Which occupied and virtual blocks of T1 and T2 matter: 6 electrons in 5 orbitals of cytosine with its H9–N1–C2–N8 dihedral at 90°

Cytosine (C₄H₅N₃O, SMILES Nc1cc[nH]c(=O)n1, with its heavy atoms numbered from the left), turned about its N1–C2 bond so that the dihedral H9–N1–C2–N8 is 90° (from 0°). Bond lengths in Å: C6–O 1.21; C2–N8 1.31. We keep 6 electrons in 5 localized RHF/6-31G orbitals, and freeze the other 52. Filled in the mean field: 1 = sp(N8), 2 = π(C6–O), 3 = π(C2–N8). Empty: 4 = π*(C2–N8), 5 = π*(C6–O).

H = Σ h_pq E_pq + ½ Σ (pq|rs)(E_pq E_rs − δ_qr E_ps), where E_pq = a_p†a_q + b_p†b_q, and a and b annihilate up and down electrons. Our bounds are for this finite model, defined by these rounded integrals, with h_pq = h_qp, (pq|rs) = (qp|rs) = (rs|pq) and all others zero. Repulsion integrals under 2 were replaced by their mean field. All energies are in millihartree.
h11 = −2688, h22 = −2051, h33 = −2370, h44 = −1643, h55 = −1773, h23 = −58, h24 = −48, h25 = −52, h34 = 381, h35 = 119, h45 = −111
(11|11) = 746, (11|22) = 243, (11|33) = 491, (11|44) = 399, (11|55) = 323, (22|22) = 606, (22|33) = 240, (22|44) = 193, (22|55) = 473, (33|33) = 479, (33|44) = 429, (33|55) = 324, (44|44) = 498, (44|55) = 254, (55|55) = 510
(13|13) = 40, (14|14) = 23, (15|15) = 10, (23|23) = 10, (24|24) = 7, (25|25) = 129, (34|34) = 111, (35|35) = 46, (45|45) = 17
(11|23) = −13, (11|24) = 8, (11|25) = 42, (11|34) = −135, (11|35) = −83, (11|45) = 72, (22|23) = 15, (22|24) = 38, (22|25) = −116, (22|34) = −36, (22|35) = 53, (22|45) = −14, (33|23) = −10, (33|24) = −3, (33|25) = 51, (33|34) = −68, (33|35) = −60, (33|45) = 49, (44|23) = −20, (44|24) = −20, (44|25) = 36, (44|34) = 31, (44|35) = −56, (44|45) = 27, (55|23) = 30, (55|24) = 20, (55|25) = 19, (55|34) = −59, (55|35) = 51, (55|45) = 5
(12|13) = −4, (12|14) = 3, (12|15) = 2, (13|14) = −29, (13|15) = −18, (14|15) = 14, (23|25) = 18, (23|34) = −4, (23|35) = 17, (23|45) = −3, (24|25) = −17, (24|34) = −16, (24|35) = 2, (25|34) = −9, (25|35) = 7, (25|45) = 13, (34|35) = 21, (34|45) = −32, (35|45) = −20

We want the energy E of the lowest singlet to within 0.1, using only some blocks of the three-index conditions. A block takes each factor from one class of the mean field's orbitals: occupied (o), {1,2,3}; virtual (v), {4,5}. The variational 2-RDM (two-electron reduced density matrix) lower bound, or bootstrap, is a semidefinite program. Its unknowns are the one- and two-body moments (expectation values), and it minimizes ⟨H⟩ under conditions that the true state meets. The moments that it finds, the minimizer, need not be those of any state. They can be taken real, and averaged over spin rotations and the changes of orbitals' signs that leave H unchanged. We start with the sum rules ⟨N⟩ = 6, ⟨E_pq N⟩ = 6⟨E_pq⟩ and ⟨S²⟩ = 0, and with ⟨O†O⟩ ≥ 0 for every O that removes two electrons (the P condition), adds two (Q) or moves one (G). At each step we try further conditions, shortlist them, and from that list keep the cheapest that meets the target, or else the cheapest that gains at least half as much as the best. A new block can be a matrix of its own, or share one with other blocks, which adds the entries between them. If it joins the last matrix that we kept, we count only the rise in cost.

For orbital 1, say, α1 = a1†a1, β1 = b1†b1, α1′ = 1 − α1, n1 = E11, m1 = 2 − n1, S1 is its spin, and z1 and d1 project on zero and double occupation. A configuration lists the number of electrons in each orbital. The upper bound comes from a trial state, here the lowest singlet eigenvector, at −8628.032. Its main configurations, with their weights rounded down, are 22200 95.4%, 20202 1.8%, 22020 1.4%, 21201 0.28%, 20211 0.18%, 21120 0.16%. Numbers are computed in floating point unless they are called proved. Proved bounds are rounded outwards. Unproved energies and gains can be off by 1 in their last digit, as we round them so that they add up. Working uses the printed numbers, an expectation value given without working uses the unrounded moments, and a 0 may be a small number rounded.

Step 1. P, Q and G give −8630.096, which leaves a gap of 2.064. We show a few of the moments, rounded, in units of 10⁻⁴. We mostly pick ones that differ a lot from the trial state's, or that a test below depends on.
moment | meaning | trial state | minimizer
z3 | π(C2–N8) empty | 163 | 182
m2m3 | holes in π(C6–O) times holes in π(C2–N8) | 42 | 264
m3n4 | holes in π(C2–N8) times electrons in π*(C2–N8) | 668 | 749
m3n5 | holes in π(C2–N8) times electrons in π*(C6–O) | 68 | 278
n4n5 | electrons in π*(C2–N8) times electrons in π*(C6–O) | 52 | 282
E53² | a pair from π(C2–N8) to π*(C6–O) | −531 | −827
E32E54 | electrons from π(C6–O) to π(C2–N8) and from π*(C2–N8) to π*(C6–O) | −75 | −155
Against the trial state, the minimizer changes the terms of H that move no electrons by +2.97. Among the others, it saves most on moving a pair from π(C2–N8) to π*(C6–O) (−1.36), then two electrons from π(C6–O) and π(C2–N8) to π*(C2–N8) and π*(C6–O) (−0.76), then an electron from π(C2–N8) to π*(C6–O) (−0.68).
With K = n4 + n5 electrons excited, ⟨K(K − 1)⟩/⟨K⟩ would be 1 for double excitations alone. It is 0.98 in the trial state and 1.49 in the minimizer, whose excitations come in larger bunches.

To find the numbered tests, we scan thousands of simple three-index inequalities at the minimizer, and pick a few that it breaks, favouring short ones with a large estimated gain.

Erdahl's T2 condition is ⟨O†O + OO†⟩ ≥ 0 for any sum O of products of a creator followed by two annihilators. The three-body terms cancel.
(1) This tests the amplitude for moving two electrons from π(C6–O) and π*(C2–N8) to π(C2–N8) and π*(C6–O) with the T2 operators u = b3†a3a4, v = b5†a2a5 and w = b2†a3a5, writing (u,v) for ⟨u†v + vu†⟩.
(u,u) = ⟨α3β3′α4 + α3′β3α4′⟩ = ⟨½ m3 − z3 + ⅔ S3·S4⟩ = ½(395) − 182 + ⅔(−20) ≈ 2.2
(v,v) = ⟨α2α5β5′ + α2′α5′β5⟩ = ⟨½ n5 − d5 + ⅔ S2·S5⟩ = ½(480) − 216 + ⅔(−26) ≈ 6.7
(w,w) = ⟨β2′α3α5 + β2α3′α5′⟩ = ⟨½ m3 − ¼ m2m3 + ¼ m2n5 − ¼ m3n5 + ⅓ S2·S3 + ⅓ S2·S5 + ⅓ S3·S5⟩ = ½(395) − ¼(264) + ¼(896) − ¼(278) + ⅓(−6) + ⅓(−26) + ⅓(2) = 276
(u,v) = 0
(u,w) = ⟨−a5†b3†b2a4⟩ = ⟨−⅓ E32E54 − ⅙ E52E34⟩ = −⅓(−155) − ⅙(−106) ≈ 69
(v,w) = ⟨−a3†b5†b2a2⟩ = ⟨−½ E32E52⟩ = −½(−56) = 28
For O = 5u + 2v − w, (O,O) = 25(2.2) + 4(6.7) + 276 + 20(0) − 10(69) − 4(28) ≈ −444, which is impossible. The trial state gives 274.

T1 is like T2, but for products of three annihilators.
(2) This tests the amplitude for moving two electrons from π(C6–O) and π*(C2–N8) to π(C2–N8) and π*(C6–O) with the T1 operators u = a3a4b5, v = b3a4a5 and w = a2a4b4.
(u,u) = ⟨α3α4β5 + α3′α4′β5′⟩ = ⟨½ m3 − ¼ m3n4 − ¼ m3n5 + ¼ n4n5 + ⅓ S3·S4 − ⅓ S3·S5 − ⅓ S4·S5⟩ = ½(395) − ¼(749) − ¼(278) + ¼(282) + ⅓(−20) − ⅓(2) − ⅓(−12) ≈ 7.9
(v,v) = ⟨β3α4α5 + β3′α4′α5′⟩ = ⟨½ m3 − ¼ m3n4 − ¼ m3n5 + ¼ n4n5 − ⅓ S3·S4 − ⅓ S3·S5 + ⅓ S4·S5⟩ = ½(395) − ¼(749) − ¼(278) + ¼(282) − ⅓(−20) − ⅓(2) + ⅓(−12) = 13.25
(w,w) = ⟨α2α4β4 + α2′α4′β4′⟩ = ⟨½ m2 + d4 − ½ m2n4⟩ = ½(509) + 189 − ½(326) = 280.5
(u,v) = ⟨−a3†b5†b3a5⟩ = ⟨⅔ S3·S5⟩ = ⅔(2) ≈ 1.3
(u,w) = ⟨a3†b5†b4a2⟩ = ⟨⅓ E32E54 + ⅙ E52E34⟩ = ⅓(−155) + ⅙(−106) ≈ −69
(v,w) = ⟨−a5†b3†b4a2⟩ = ⟨−⅙ E32E54 − ⅓ E52E34⟩ = −⅙(−155) − ⅓(−106) ≈ 61
For O = 3u − 2v + w, (O,O) = 9(7.9) + 4(13.25) + 280.5 − 12(1.3) + 6(−69) − 4(61) = −269, which is impossible. The trial state gives 332.

A condition's cost is its number of Lagrange multipliers: one for an equation or inequality, and r(r + 1)/2 for each spin block with r rows, which makes 1000 for P, Q and G. Its least eigenvalue is that of its matrix at the current minimizer, in the moments' units, with a row for each distinct product of operators. Its gain is the rise in the bound when we add it and solve again.
condition | cost | least eigenvalue | gain
T1 on ooo | 37 | 9597 | 0.000
T1 on oov | 192 | −32 | 0.559
T1 on ovv | 84 | −32 | 0.535
T1 on vvv | 3 | 9635 | 0.000
T2 on o†oo | 423 | −0.10 | 0.000
T2 on o†ov | 837 | −37 | 0.742
T2 on o†vv | 84 | 9592 | 0.000
T2 on v†oo | 192 | 9598 | 0.000
T2 on v†ov | 378 | −39 | 0.669
T2 on v†vv | 39 | 4.0 | 0.000
We keep T1 on ovv, and the gap falls to 1.529.

Step 2.
moment | meaning | trial state | minimizer
m2m3 | holes in π(C6–O) times holes in π(C2–N8) | 42 | 276
m3n5 | holes in π(C2–N8) times electrons in π*(C6–O) | 68 | 304
n4n5 | electrons in π*(C2–N8) times electrons in π*(C6–O) | 52 | 325
E53² | a pair from π(C2–N8) to π*(C6–O) | −531 | −765
E53n4 | an electron from π(C2–N8) to π*(C6–O), times electrons in π*(C2–N8) | 12 | 51
⟨K(K − 1)⟩/⟨K⟩ is 1.59, against 0.98 in the trial state.

(3) This tests the amplitude for moving an electron from π(C2–N8) to π*(C2–N8) with the T2 operators u = b3†a3a4, v = b4†a3a4 and w = b5†a3a4.
(u,u) = ⟨α3β3′α4 + α3′β3α4′⟩ = ⟨½ m3 − z3 + ⅔ S3·S4⟩ = ½(383) − 174 + ⅔(−19) ≈ 4.8
(v,v) = ⟨α3α4β4′ + α3′α4′β4⟩ = ⟨½ n4 − d4 + ⅔ S3·S4⟩ = ½(426) − 182 + ⅔(−19) ≈ 18.3
(w,w) = ⟨α3α4β5′ + α3′α4′β5⟩ = ⟨½ n4 − ¼ m3n4 + ¼ m3n5 − ¼ n4n5 + ⅓ S3·S4 + ⅓ S3·S5 + ⅓ S4·S5⟩ = ½(426) − ¼(710) + ¼(304) − ¼(325) + ⅓(−19) + ⅓(0) + ⅓(−12) ≈ 19.9
(u,v) = ⟨b4†b3α3′ − b4†b3α4⟩ = ⟨−½ E43n4 + ½ E43m3⟩ = −½(−102) + ½(−73) = 14.5
(u,w) = ⟨b5†b3α3′ − b5†b3α4⟩ = ⟨½ E53m3 − ⅓ E53n4 − ⅙ E43E54⟩ = ½(−1) − ⅓(51) − ⅙(−23) ≈ −13.7
(v,w) = ⟨b5†b4α3′ − b5†b4α4⟩ = ⟨−½ n4E54 + ⅓ E54m3 − ⅙ E53E34⟩ = −½(18) + ⅓(52) − ⅙(−3) ≈ 8.8
For O = 3u − 2v + 2w, (O,O) = 9(4.8) + 4(18.3) + 4(19.9) − 12(14.5) + 12(−13.7) − 8(8.8) ≈ −213, which is impossible. The trial state gives 104.

(4) This tests the amplitude for moving an electron from π(C2–N8) to π*(C6–O) with the T1 operators u = a2b3a5, v = a2a5b5 and w = a2a4b4.
(u,u) = ⟨α2β3α5 + α2′β3′α5′⟩ = ⟨½ n5 + ¼ m2m3 − ¼ m2n5 − ¼ m3n5 − ⅓ S2·S3 + ⅓ S2·S5 − ⅓ S3·S5⟩ = ½(481) + ¼(276) − ¼(890) − ¼(304) − ⅓(−8) + ⅓(−25) − ⅓(0) ≈ 5.3
(v,v) = ⟨α2α5β5 + α2′α5′β5′⟩ = ⟨½ m2 + d5 − ½ m2n5⟩ = ½(500) + 216 − ½(890) = 21
(w,w) = ⟨α2α4β4 + α2′α4′β4′⟩ = ⟨½ m2 + d4 − ½ m2n4⟩ = ½(500) + 182 − ½(361) = 251.5
(u,v) = ⟨b5†b3α2′ − b5†b3α5⟩ = ⟨−½ E53n5 + ⅓ E53m2 − ⅙ E52E23⟩ = −½(−3) + ⅓(52) − ⅙(30) ≈ 13.8
(u,w) = ⟨−a4†b4†b3a5⟩ = ⟨−½ E43E45⟩ = −½(61) = −30.5
(v,w) = ⟨a5†b5†b4a4⟩ = ⟨½ E54²⟩ = ½(86) = 43
For O = 4u − 3v + w, (O,O) = 16(5.3) + 9(21) + 251.5 − 24(13.8) + 8(−30.5) − 6(43) ≈ −308, which is impossible. The trial state gives 270.

From here on we list a block on its own only if its least eigenvalue is negative, and among the six lowest for single blocks. We try only a few shared matrices: up to five that add a block to the last matrix that we kept and, from step 3, up to two that pair new blocks of the other type, T1 or T2. Where there are more to choose from, we compare their least eigenvalues, and favour low ones. We solve with 12 conditions, and list 7.
condition | cost | least eigenvalue | gain
T1 on oov | 192 | −9.6 | 0.091
T2 on o†oo | 423 | −2.2 | 0.009
T2 on o†ov | 837 | −6.3 | 0.209
T2 on v†ov | 378 | −8.4 | 0.136
T1 on ovv and ooo in one matrix | 136 | −24 | 0.627
T1 on ovv and oov in one matrix | 426 | −30 | 1.012
T1 on ovv and vvv in one matrix | 27 | −13 | 0.093
The last addition has cut the gain of T1 on oov from 0.559 to 0.091. We keep T1 on ovv and ooo in one matrix, and the gap falls to 0.902.

Step 3.
moment | meaning | trial state | minimizer
m2m3 | holes in π(C6–O) times holes in π(C2–N8) | 42 | 176
m2n4 | holes in π(C6–O) times electrons in π*(C2–N8) | 108 | 252
m3n5 | holes in π(C2–N8) times electrons in π*(C6–O) | 68 | 208
n4n5 | electrons in π*(C2–N8) times electrons in π*(C6–O) | 52 | 199
E53 | an electron from π(C2–N8) to π*(C6–O) | −205 | −212
⟨K(K − 1)⟩/⟨K⟩ is 1.32, against 0.98 in the trial state.

(5) This tests the amplitude for moving an electron from π(C2–N8) to π*(C2–N8) with the T1 operators u = a2b3a5, v = a2b4a5 and w = a2a5b5.
(u,u) = ⟨α2β3α5 + α2′β3′α5′⟩ = ⟨½ n5 + ¼ m2m3 − ¼ m2n5 − ¼ m3n5 − ⅓ S2·S3 + ⅓ S2·S5 − ⅓ S3·S5⟩ = 12
(v,v) = ⟨α2β4α5 + α2′β4′α5′⟩ = ⟨½ m2 − ¼ m2n4 − ¼ m2n5 + ¼ n4n5 − ⅓ S2·S4 + ⅓ S2·S5 − ⅓ S4·S5⟩ = 18
(w,w) = ⟨α2α5β5 + α2′α5′β5′⟩ = ⟨½ m2 + d5 − ½ m2n5⟩ = 24
(u,v) = ⟨−b4†b3α2′ + b4†b3α5⟩ = ⟨−⅓ E43m2 + ⅓ E43n5 + ⅙ E42E23 + ⅙ E53E45⟩ = 15
(u,w) = ⟨b5†b3α2′ − b5†b3α5⟩ = ⟨−½ E53n5 + ⅓ E53m2 − ⅙ E52E23⟩ = 13
(v,w) = ⟨b5†b4α2′ − b5†b4α5⟩ = ⟨−½ E54n5 + ⅓ E54m2 − ⅙ E52E24⟩ = −9
For O = 2u − 2v − w, (O,O) = 4(12) + 4(18) + 24 − 8(15) − 4(13) + 4(−9) = −64, which is impossible. The trial state gives 35.

(6) This tests the amplitude for moving an electron from π(C2–N8) to π*(C6–O) with the T2 operators u = b3†a2a3, v = b3†a2a5 and w = b2†a3a5.
(u,u) = ⟨α2α3β3′ + α2′α3′β3⟩ = ⟨½ m3 − z3 + ⅔ S2·S3⟩ = 13
(v,v) = ⟨α2β3′α5 + α2′β3α5′⟩ = ⟨½ m2 − ¼ m2m3 − ¼ m2n5 + ¼ m3n5 + ⅓ S2·S3 + ⅓ S2·S5 + ⅓ S3·S5⟩ = 25
(w,w) = ⟨β2′α3α5 + β2α3′α5′⟩ = ⟨½ m3 − ¼ m2m3 + ¼ m2n5 − ¼ m3n5 + ⅓ S2·S3 + ⅓ S2·S5 + ⅓ S3·S5⟩ = 299
(u,v) = ⟨−a5†a3α2′ + a5†a3β3′⟩ = ⟨½ E53m3 − ⅙ E53m2 − ⅙ E52E23⟩ = −17
(u,w) = ⟨a5†b3†b2a2⟩ = ⟨½ E32E52⟩ = −31
(v,w) = ⟨−a3†b3†b2a2⟩ = ⟨−½ E32²⟩ = −43
For O = 5u + 4v + w, (O,O) = 25(13) + 16(25) + 299 + 40(−17) + 10(−31) + 8(−43) = −310, which is impossible. The trial state gives 203.

We solve with 12 conditions, and list 6.
condition | cost | least eigenvalue | gain
T1 on oov | 192 | −2.7 | 0.007
T2 on o†ov | 837 | −4.9 | 0.033
T1 on ovv, ooo and oov in one matrix | 576 | −25 | 0.812
T1 on ovv, ooo and vvv in one matrix | 43 | −8.7 | 0.148
T2 on o†ov and v†ov in one matrix | 2295 | −17 | 0.614
T2 on o†oo and o†ov in one matrix | 2394 | −16 | 0.236
We keep T1 on ovv, ooo and oov in one matrix, and the gap falls to 0.090.

T2′ extends T2 by letting each of its two squares add its own single annihilators, on any of the same orbitals, to O.
These three additions cost 796, and meet the target. For comparison, P, Q and G would leave 0.074 with all of T1 at a cost of 875, or 0.001 with all of T2′ at a cost of 10455.

For the conditions that we kept, the Lagrange multipliers write H as a constant plus terms with nonnegative expectation values (a sum-of-squares certificate, too long to print). Rounding them and the trial state, checking in exact arithmetic and rounding the result outwards proves −8628.123 ≤ E ≤ −8628.032.
Evaluating the certificate in the trial state shows where the remaining gap is, rounded so as to add up: 0.007 in P, 0.009 in Q, 0.030 in G and 0.044 in T1 on ovv, ooo and oov in one matrix.